Ground state of a quantum graph with one independent loop and seven Dirichlet ends

The wires are AB, AC, BF, CD, CE, CF, EG, GH, GJ, HI, IK, IL, AO, BO, EO, FO, HO, LO, LO of length 1. On each, the Hamiltonian is −d²/dx². At an end marked O, ψ = 0. At the vertices A to L, ψ is continuous and its outgoing slopes add up to zero. Bound the lowest level λ₁.

Bounds are rounded outwards (lower ones down, upper ones up), and the tabulated energies are rounded up. Gaps come from the printed bounds.

The total length is 19, and cutting CD, GJ or IK would isolate a part from O, so rearrangement onto an interval with one free end gives λ₁ ≥ π²/1444 ≥ 0.00683.

The torsion function w solves −w″ = 1. Its vertex values, named after the vertices, obey Σ(own − neighbour's)/ℓ = Σℓ/2, summed over a vertex's wires, of lengths ℓ:

6A − 2B − 2C = 3
−2A + 6B − 2F = 3
−A + 4C − D − E − F = 2
−2C + 2D = 1
−2C + 6E − 2G = 3
−2B − 2C + 6F = 3
−2E + 6G − 2H − 2J = 3
−2G + 6H − 2I = 3
−2H + 6I − 2K − 2L = 3
−2G + 2J = 1
−2I + 2K = 1
−2I + 6L = 3

So (A, B, C, D, E, F, G, H, I, J, K, L) = (1236, 1095, 1800, 2071, 1573, 1236, 2106, 1555, 1746, 2377, 2017, 853)/542.

wire | ℓ | w, with x from the first end | maximum | ∫w | ∫w²
AB | 1 | 618/271 + 65x/271 − x²/2 | 2.309 at x = 65/271 | 2.234 | 5.00
AC | 1 | 618/271 + 835x/542 − x²/2 | 3.321 at C | 2.884 | 8.41
BF | 1 | 1095/542 + 206x/271 − x²/2 | 2.309 at x = 206/271 | 2.234 | 5.00
CD | 1 | 900/271 + x − x²/2 | 3.821 at D | 3.654 | 13.38
CE | 1 | 900/271 + 22x/271 − x²/2 | 3.324 at x = 22/271 | 3.195 | 10.22
CF | 1 | 900/271 − 293x/542 − x²/2 | 3.321 at C | 2.884 | 8.41
EG | 1 | 1573/542 + 402x/271 − x²/2 | 3.886 at G | 3.477 | 12.17
GH | 1 | 1053/271 − 140x/271 − x²/2 | 3.886 at G | 3.461 | 12.06
GJ | 1 | 1053/271 + x − x²/2 | 4.3856 at J | 4.219 | 17.82
HI | 1 | 1555/542 + 231x/271 − x²/2 | 3.232 at x = 231/271 | 3.129 | 9.80
IK | 1 | 873/271 + x − x²/2 | 3.721 at K | 3.555 | 12.66
IL | 1 | 873/271 − 311x/271 − x²/2 | 3.221 at I | 2.481 | 6.38
AO | 1 | 618/271 − 965x/542 − x²/2 | 2.280 at A | 1.224 | 1.93
BO | 1 | 1095/542 − 412x/271 − x²/2 | 2.020 at B | 1.093 | 1.54
EO | 1 | 1573/542 − 651x/271 − x²/2 | 2.902 at E | 1.534 | 3.06
FO | 1 | 618/271 − 965x/542 − x²/2 | 2.280 at F | 1.224 | 1.93
HO | 1 | 1555/542 − 642x/271 − x²/2 | 2.869 at H | 1.518 | 2.99
LO | 1 | 853/542 − 291x/271 − x²/2 | 1.574 at L | 0.870 | 0.97
LO | 1 | 853/542 − 291x/271 − x²/2 | 1.574 at L | 0.870 | 0.97

For a positive function, the least value of −w″/w is a lower bound (Barta), so λ₁ ≥ 1/max w ≥ 0.2280. As a trial state, w gives λ₁ ≤ ∫w/∫w² ≈ 45.74/134.7, at most 0.3396.

Grounding one more vertex (ψ = 0 there) gives a lowest level of at most λ₂. The new torsion function peaks at 4.075 for A, 4.198 for B, 7/2 for C, 4.011 for D, 62/19 for E, 4.075 for F, 59/19 for G, 3.492 for H, 3.666 for I, 3.452 for J, 3.951 for K and 4.124 for L. With G grounded it has A = 75/38, B = 69/38, C = 99/38, D = 59/19, E = 26/19, F = 75/38, H = 5/4, I = 9/4, J = 1/2, K = 11/4, L = 5/4 and peaks at D, so Barta gives λ₂ ≥ 0.322.

With more digits, the energy of w is 45.739/134.69 ≈ 0.3396, and its variance is 19/134.69 − 0.3396² ≈ 0.02574. Temple's inequality needs λ₂ above that energy, so 0.322 is of no use with w. Each further step solves −v″ = w and replaces w by v. The table gives its energy and variance, and Temple's bound both with λ₂ ≥ 0.322 and with λ₂ ≥ 0.494, which an exact count of levels proves.

step | upper | variance | lower, with 0.322 | with 0.494 | smaller gap/upper | time so far
1 | 0.3396 | 0.02574 | no bound | 0.1728 | 49% | <1 ms
2 | 0.3287 | 0.00080 | no bound | 0.3238 | 1.5% | 3 ms
3 | 0.32720 | 0.0001555 | no bound | 0.32626 | 0.29% | 5 ms
4 | 0.32681 | 4.6×10⁻⁵ | no bound | 0.32653 | 0.086% | 8 ms